A Delsarte–Yudin test of the axes through a regular simplex with 17 vertices as a ground state of 1/(r² + 1) on ℝP¹⁵

N = 17 undirected axes in ℝ¹⁶ act as classical particles. Two at an angle θ have the distance r = sin θ. The energy E sums 1/(r² + 1) over all 136 pairs, and E₀ is its minimum. The candidate is the axes through the vectors in ℝ¹⁷ with 1 entry 16 and 16 entries −1, normalized, in the hyperplane of zero sum.

Bounds are rounded outwards (lower ones down, upper ones up).

Each has squared length 272. Moving j of the positive entries, in C(1, j) C(16, j) ways, lowers the dot product by 289j, so the inner product of the unit vectors is 1 − (17/16)j. For axes these inner products are squared.

With t = cos²θ, a pair has f(t) = 1/(2 − t). The zonal polynomials of ℝP¹⁵ are P₁ = (16t − 1)/15, P₂ = (120t² − 36t + 1)/85, P₃ = (704t³ − 440t² + 60t − 1)/323, … Decimals are calculated from unrounded values, and then rounded.
t | partners n | f | P₁ | P₂ | P₃
1/256 | 16 | 256/511 | −1/16 | 83/8192 | −0.0023910
So E/N = ½ Σ n f = 2048/511. The candidate's structure factors S_k = 1 + Σ n P_k are S₁ = 0, S₂ = 595/512, S₃ = 299387/311296, so it's a 1-design. Any configuration's S_k are sums of squares, and for h = Σ c_k P_k,
2E/N = 17c₀ − h(1) + Σ n (f − h) + Σ_(k≥1) c_k S_k.
A bound needs h ≤ f and c₁, c₂, … ≥ 0.

Equality needs h to touch f at the candidate's value of t, tangentially. That takes degree 1, which the design's strength covers. At t = 1/256, f = 256/511 and f′ = 65536/261121, so the tangent is h = 134656/261121 + (61440/261121) P₁. The slack f − h = (65536/261121)(t − 1/256)²/(2 − t) is nonnegative on [0, 1).

Hence E₀/N ≥ (17c₀ − h(1))/2 = (17 × 134656/261121 − 196096/261121)/2. Both slack sums vanish exactly on the candidate, so it is a ground state, and 4.007827 ≤ E₀/N ≤ 4.007828. Newton's products have no negative coefficient on P₁, P₂, …, so the proof works for every f with nonnegative derivatives: the candidate is universally optimal in Cohn and Kumar's sense.